A strict-correlation bound on the ground state of three electrons hopping on 6 sites of a simple cubic lattice

A finite lattice model has three spin-½ electrons, at most two per site. The sites are A (1,0,0), B (2,0,0), C (1,1,0), D (1,0,1), E (0,1,1), F (1,1,1). The screened pair energy 100 exp(−r/5)/r is rounded to w = 82, 53, 41, 25 at squared distances r² = 1, 2, 3, 6. A pair on one site has w = 250. A trap 16r² around A gives the rounded site energies v = A 0, B 16, C 16, D 16, E 48, F 32. With n_i counting the particles on site i, the Hamiltonian is Ĥ = T + Σ v_i n_i + W, where W is the total repulsion and T hops with amplitude −t = −8 along the bonds AB, AC, AD, CF, DF, EF. E₀ is its lowest eigenvalue.

Bounds are rounded outwards (lower ones down, upper ones up). Gaps come from the printed numbers.

The pair energies are
    A   B   C   D   E   F
A 250  82  82  82  41  53
B     250  53  53  25  41
C         250  53  53  82
D             250  53  82
E                 250  82
F                     250

Upper bounds. Without hopping, the best configuration (list of occupied sites) is BCD, with repulsion 53 + 53 + 53 = 159 and site energy 48, so E₀ ≤ 207. A trial vector from diagonalizing 90 states of least |S_z| gives E₀ ≤ 192.98, with ⟨n⟩ = A 0.39, B 0.97, C 0.39, D 0.39, E 0.66, F 0.20. Gaps are relative to the 14.02 that hopping gains.

Lower bounds. For any potential u, Ĥ = (T + Σ (v_i + u_i) n_i) + (W − Σ u_i n_i). The first part describes free fermions, and is at least the sum of its lowest filled levels, which are rounded down here. The second is classical, and is at least its minimum over the 50 configurations.
1. Take u = 0. The filled levels sum to −2·8.60 + 12.68 = −4.52. The classical minimum is 131, at BCE (tied with BDE). So E₀ ≥ 126.48 (gap 474%).
2. Take u = −v, which leaves bare hopping. The filled levels sum to −2·17.89 − 8.00 = −43.78. The classical minimum is 159 + 48 = 207, at BCD. So E₀ ≥ 163.22 (gap 212%).
3. Take the mean field of the trial occupations, Σ_{j≠i} w_ij ⟨n_j⟩ + 125⟨n_i⟩, rounded and shifted: u = (50, 39, 24, 24, 0, 24). The filled levels sum to 2·28.19 + 40.00 = 96.38. The classical minimum is 148 − 89 = 59, at ABE. So E₀ ≥ 155.38 (gap 268%).
4. Maximize over u, which is Kohn–Sham theory with the strictly correlated functional, and round: u = (54, 26, 32.5, 32.5, 0, 28). The filled levels sum to 2·33.25 + 40.59 = 107.09. The classical minimum is 148 − 80 = 68, at ABE (tied with ABF and BCD). So E₀ ≥ 175.09 (gap 128%).

Before u is rounded, mixtures of the free ground states and of the classical minima share one density, A 0.56, B 1.00, C 0.44, D 0.44, E 0.22, F 0.34 (uncertified). The determinant of the filled levels is itself a trial state, with energy at most 261.6, which is worse than not hopping at all. The gap of 17.89 has two sources: the trial vector lies 11.75 above step 4's sum of levels and 6.14 above its classical minimum. Eight of the vector's likeliest configurations are
configuration | repulsion W | Σu | W − Σu above its minimum | probability
ABE | 82 + 41 + 25 = 148 | 80 | 0 | 0.254
BCE | 53 + 25 + 53 = 131 | 58.5 | 4.5 | 0.178
BDE | 53 + 25 + 53 = 131 | 58.5 | 4.5 | 0.178
BCD | 53 + 53 + 53 = 159 | 91 | 0 | 0.145
ABF | 82 + 53 + 41 = 176 | 108 | 0 | 0.086
BCF | 53 + 41 + 82 = 176 | 86.5 | 21.5 | 0.041
BDF | 53 + 41 + 82 = 176 | 86.5 | 21.5 | 0.041
BEF | 25 + 41 + 82 = 148 | 54 | 26 | 0.022

Changing the hopping, with u optimized anew and each gap relative to that hopping's gain:
t | E₀ ≥, with u = 0 | E₀ ≥, best u | E₀ ≤ | gap
2 | 145.3 | 202.31 | 206.45 | 753%
5 | 137.6 | 189.37 | 201.37 | 213%
8 | 126.4 | 175.09 | 192.98 | 128%
15 | 94.7 | 140.75 | 168.50 | 72%
50 | −88.5 | −38.85 | 7.33 | 23%
200 | −905.6 | −853.03 | −792.34 | 6.1%